Lehmann's bounds on four ¹A₁ levels of Li₂H⁵⁺ (isosceles triangle with apex angle 90°, R = 0.6 bohr)

Two electrons move in the continuum around fixed nuclei: Li(1) and Li(2) are each a distance R from H, at an angle of 90°, where R = 0.6. In atomic units Ĥ = h₁ + h₂ + 1/r₁₂, with h = −∇²/2 − 3/r_Li(1) − 1/r_H − 3/r_Li(2). Energies omit the nuclear repulsion, 2·3/0.6 + 9/0.8485 ≈ 20.607. The point group is C2v, with Li(1) at (0, 0.42, −0.06), H at (0, 0, 0.36) and Li(2) at (0, −0.42, −0.06). In the sector ¹A₁ (totally symmetric), the levels are E₀ ≤ E₁ ≤ …, with each multiplet counted once. Enclose the lowest few together.

Energy bounds are rounded outwards (lower ones and ρ down, upper ones up), and certified gaps are rounded up. Heights above E₀ and their percentages come from the printed bounds.

The states of h below −1.15 are counted by the eigenvalues above 1 of its Birman–Schwinger kernel. Expanding that in 1950 Sturmians, with a bound on the rest, shows that eigenvalue number 31 is at most 0.963, so there are only 30: 13×a₁ + 7×b₂ + 7×b₁ + 3×a₂. Gaussian orbitals |i⟩ approximate those, and 3×a₁ + 2×b₂ + a₂ + b₁ more allow for correlation. Bounds on their residuals prove h ≥ Σ eᵢ|i⟩⟨i| − 1.15(1 − P), where P projects on all 37. These are the main ones used below, with their radius about the centre of charge, their mean inverse distance from each kind of centre (which shows where they sit) and their e:

orbital | √⟨r²⟩ | ⟨1/r_Li(1)⟩ | ⟨1/r_H⟩ | e
1a₁ | 0.555 | 2.27 | 1.98 | −10.737
1b₂ | 0.714 | 2.28 | 1.45 | −7.664
2a₁ | 0.958 | 1.22 | 1.62 | −5.073
3a₁ | 1.5 | 0.92 | 0.90 | −3.871
4a₁ | 1.4 | 1.00 | 0.92 | −3.071
5a₁ | 1.7 | 0.68 | 0.72 | −2.543
6a₁ | 2.2 | 0.61 | 0.71 | −2.391

Without repulsion a configuration has its bare energy, the sum of its e. A state with an electron outside P is only known to lie above −10.737 − 1.15 = −11.887, a ceiling on every bound from these orbitals. Bazley's projection restores part of the repulsion: by Cauchy–Schwarz, 1/r₁₂ is at least the operator that is (Q r₁₂ Q)⁻¹ on a set Q of configurations and 0 elsewhere, so that replacement lowers every level.

Alone in Q, a configuration is lifted by 1/⟨r₁₂⟩, which is less than its true ⟨1/r₁₂⟩, while the others stay at their bare energies. The lowest few are:

sector | configuration | bare | ⟨r₁₂⟩ | bare + 1/⟨r₁₂⟩ | ⟨1/r₁₂⟩
¹A₁ | (1a₁)² | −10.737 − 10.737 = −21.474 | 0.7163 | −20.08 | 1.83
¹A₁ | 1a₁ 2a₁ | −10.737 − 5.073 = −15.810 | 0.9471 | −14.75 | 1.38
¹A₁ | (1b₂)² | −7.664 − 7.664 = −15.328 | 0.9018 | −14.22 | 1.60
¹A₁ | 1a₁ 3a₁ | −10.737 − 3.871 = −14.608 | 1.434 | −13.91 | 0.954
¹A₁ | 1a₁ 4a₁ | −10.737 − 3.071 = −13.808 | 1.366 | −13.08 | 0.971
¹A₁ | 1a₁ 5a₁ | −10.737 − 2.543 = −13.280 | 1.707 | −12.69 | 0.701
¹A₁ | 1a₁ 6a₁ | −10.737 − 2.391 = −13.128 | 2.103 | −12.65 | 0.643

That projection supplies a ρ ≤ Eₙ. Take the lowest n Ritz functions ψ of K correlated Gaussians, with upper bounds λ and residuals r = (Ĥ − λ)ψ. If their matrix of (Ĥ − x)(Ĥ − ρ) has k negative eigenvalues, then at least k levels lie between x and ρ, so Eₙ₋ₖ > x. That is Lehmann's bound. Even with half its kinetic energy, h is certified to stay above −15.2. So with T the electrons' kinetic energy and any s > 0, Ĥ + c ≥ (T + s)/2 for c = 30.4 + s/2. Dividing the product by Ĥ + c gives a weighted bound, in which (ρ + c)μ takes the place of ‖r‖² when x is near λ, for a certified μ ≥ 2⟨r|(T + s)⁻¹|r⟩. For comparison, "one by one" estimates the gap from applying that to single functions from the top down, each taking as its ρ the better of the result for the level above and Bazley's bound on it.

¹A₁ has 16·17/2 (a₁⊗a₁) + 9·10/2 (b₂⊗b₂) + 8·9/2 (b₁⊗b₁) + 4·5/2 (a₂⊗a₂) = 227 configurations. With Q made from the lowest orbitals:

orbitals | size of Q | E₀ ≥ | E₁ ≥ | E₂ ≥ | E₃ ≥ | E₄ ≥
1 | 1 | −20.078 | −15.810 | −15.328 | −14.608 | −13.808
2 | 2 | −20.019 | −15.810 | −14.608 | −14.146 | −13.808
3 | 4 | −20.009 | −14.755 | −14.608 | −14.140 | −13.808
4 | 5 | −20.002 | −14.755 | −14.608 | −14.139 | −13.808
6 | 12 | −19.968 | −14.749 | −14.125 | −13.870 | −13.280
9 | 18 | −19.961 | −14.738 | −14.092 | −13.862 | −13.280
13 | 34 | −19.955 | −14.698 | −14.091 | −13.861 | −13.036
30 | 153 | −19.938 | −14.681 | −14.073 | −13.824 | −13.004
33 | 179 | −19.926 | −14.668 | −14.003 | −13.820 | −12.962
37 | 227 | −19.837 | −14.611 | −13.950 | −13.757 | −12.959

Take n = 4, ρ = −12.959, s = 5 and c = 32.9. In brackets is each Ritz value's gap to its weighted lower bound, with both rounded outwards:

K | λ₀ | λ₁ | λ₂ | λ₃ | seconds
8 | −19.488 (3.471) | −14.203 (7.954) | −13.590 (7.034) | −13.471 (6.031) | 0.6
16 | −19.686 (0.375) | −14.405 (3.263) | −13.768 (3.557) | −13.626 (3.304) | 1.1
32 | −19.728 (0.074) | −14.500 (0.798) | −13.829 (0.815) | −13.693 (0.929) | 2.5
64 | −19.736 (0.017) | −14.525 (0.154) | −13.843 (0.200) | −13.707 (0.205) | 6.9
128 | −19.7382 (0.0024) | −14.530 (0.025) | −13.846 (0.026) | −13.711 (0.033) | 19
256 | −19.73846 (0.00028) | −14.5309 (0.0028) | −13.8473 (0.0041) | −13.7114 (0.0041) | 76

At K = 256, the certified gaps compare with the estimates from the matrix's diagonal alone:

level | ‖r‖²/(ρ − λ) | unweighted gap | μ(ρ + c)/(ρ − λ) | weighted gap | one by one
E₀ | 1.62/6.77946 ≈ 0.24 | 0.25 | 9.17×10⁻⁵·19.941/6.77946 ≈ 0.00027 | 0.00028 | 0.00032
E₁ | 1.25/1.5719 ≈ 0.80 | 1.7 | 0.000214·19.941/1.5719 ≈ 0.0027 | 0.0028 | 0.0062
E₂ | 2.05/0.8883 ≈ 2.3 | 1.5 | 0.000178·19.941/0.8883 ≈ 0.0040 | 0.0041 | 0.026
E₃ | 1.12/0.7524 ≈ 1.5 | 1.5 | 0.000149·19.941/0.7524 ≈ 0.0039 | 0.0041 | 0.0039

level | leading configurations (uncertified) | best enclosure | height above E₀
E₀ | (1a₁)² 98% | [−19.73874, −19.73846] | —
E₁ | 1a₁ 2a₁ 96% | [−14.5337, −14.5309] | [5.20476, 5.20784] (±0.030%)
E₂ | (1b₂)² 86%, 1a₁ 4a₁ 5% | [−13.8514, −13.8473] | [5.88706, 5.89144] (±0.037%)
E₃ | 1a₁ 3a₁ 90%, (1b₂)² 5% | [−13.7155, −13.7114] | [6.02296, 6.02734] (±0.036%)